The hyperfine ground state of a manganese ion with 25 nuclei

A spin 5/2, S₁, has H = Σ A S₁·I (model values, MHz) with 1 × ⁵⁵Mn (I = 5/2, A = 15), 2 × ¹⁹F (I = 1/2, A = 8), 6 × ¹⁴N (I = 1, A = 4), 12 × ³⁵Cl (I = 3/2, A = 3) and 4 × ¹⁴N (I = 1, A = 1). Bound the lowest energy E₀.

Bounds are rounded outwards (lower ones down, upper ones up), term by term in the sums for δ. Errors come from the printed bounds.

E₀ is at least the sum of the minima of H's parts, and for spins a ≤ b a dot product lies between −a(b+1) and ab. Nucleus by nucleus, E₀ ≥ −15×(5/2)×(5/2 + 1) − 2×8×(1/2)×(5/2 + 1) − 6×4×1×(5/2 + 1) − 12×3×(3/2)×(5/2 + 1) − 4×1×1×(5/2 + 1) = −446.25.

Call the groups' total spins S₂ to S₆. A star of bonds has no sign problem, so by Perron–Frobenius the ground state has each at its largest size, K = 5/2 for S₂, 2×1/2 = 1 for S₃, 6×1 = 6 for S₄, 12×3/2 = 18 for S₅ and 4×1 = 4 for S₆. Lieb–Mattis gives its total spin, S = |5/2 + 1 + 6 + 18 + 4 − 5/2| = 29. The collinear state gives E₀ ≤ −(5/2)×(15×5/2 + 8×1 + 4×6 + 3×18 + 1×4) = −318.75, and group by group E₀ ≥ −15×(5/2)×(5/2 + 1) − 8×1×(5/2 + 1) − 4×(5/2)×(6 + 1) − 3×(5/2)×(18 + 1) − 1×(5/2)×(4 + 1) = −384.25.

Slice the couplings into nested layers, each with one coupling to a sum of spins S(…):
  7 S₁·S₂ ≥ −7×(5/2)×(5/2 + 1) = −61.25
  4 S₁·S(2,3) ≥ −4×(5/2)×(7/2 + 1) = −45
  S₁·S(2,3,4) ≥ −1×(5/2)×(19/2 + 1) = −26.25
  2 S₁·S(2,3,4,5) ≥ −2×(5/2)×(55/2 + 1) = −142.5
  S₁·S(2…6) ≥ −1×(5/2)×(63/2 + 1) = −81.25
So E₀ ≥ −356.25.

Split S₁ into 5 spins 1/2, and minimize each alone. For spin 1/2 and A > 0 the ground state has every group up and the central spin down, mixed with single flip-flops. Its energy is −ΣAK/2 − δ, where the secular equation reads δ = Σ A²K/(2ΣAK + 2δ − A). Here 2ΣAK = 255 and A²K = 15²×5/2 = 562.5, 8²×1 = 64, 4²×6 = 96, 3²×18 = 162, 1²×4 = 4. The right side falls with δ, so upper and lower bounds alternate, starting from half the largest A:
  δ ≤ 7.5 gives δ ≥ 562.5/255 + 64/262 + 96/266 + 162/267 + 4/269 ≥ 2.205 + 0.244 + 0.36 + 0.606 + 0.014 = 3.429
  δ ≥ 3.429 gives δ ≤ 562.5/246.858 + 64/253.858 + 96/257.858 + 162/258.858 + 4/260.858 ≤ 2.279 + 0.253 + 0.373 + 0.626 + 0.016 = 3.547
  δ ≤ 3.547 gives δ ≥ 562.5/247.094 + 64/254.094 + 96/258.094 + 162/259.094 + 4/261.094 ≥ 2.2764 + 0.2518 + 0.3719 + 0.6252 + 0.0153 = 3.5406
  δ ≥ 3.5406 gives δ ≤ 562.5/247.0812 + 64/254.0812 + 96/258.0812 + 162/259.0812 + 4/261.0812 ≤ 2.2766 + 0.2519 + 0.372 + 0.6253 + 0.0154 = 3.5412
So E₀ ≥ −5×(255/4 + 3.5412) = −336.456.

From above, couple spins of sizes a and b to c (a ⊗ b → c), step by step. In a coupled state Sᵢ acts as gᵢS(X) (projection theorem), with g = 1 at first. Joining X to Y adds the energy G times the product S(X)·S(Y), where G = Σ A gᵢgⱼ over the bonds between them:
  Align S(2,3,4,5) to 55/2: g = 2/55 for spin 1, 1/11 for spin 5/2, 12/55 for spin 6 and 36/55 for spin 18.
  S₁ with S(2,3,4,5), 5/2 ⊗ 55/2 → 25: product (650 − 8.75 − 783.75)/2 = −71.25, G = 15×(1/11) + 8×(2/55) + 4×(12/55) + 3×(36/55) = 247/55, energy −14079/44; g scales by (8.75 − 71.25)/650 = −5/52 and 57/52.
  S(1…5) with S₆, 25 ⊗ 4 → 29: product (870 − 650 − 20)/2 = 100, G = 1×(−5/52) = −5/52, energy −125/13.
So E₀ ≤ −14079/44 − 125/13 < −329.59, with S = 29.

Diagonalizing 231 states certifies −335.29 ≤ E₀ ≤ −335.28 MHz. Measured from the upper end, and relative to the 16.53 that it gains below the collinear state, the errors are 671% for nuclei, 296% for groups, 127% for layers, 7.1% for δ and 34% for the coupled state. At total Sᶻ = 29, ⟨Sᶻ⟩ ≈ −2.366 for S₁, 2.424 for S₂, 0.990 for S₃, 5.983 for S₄, 17.970 for S₅ and 3.999 for S₆.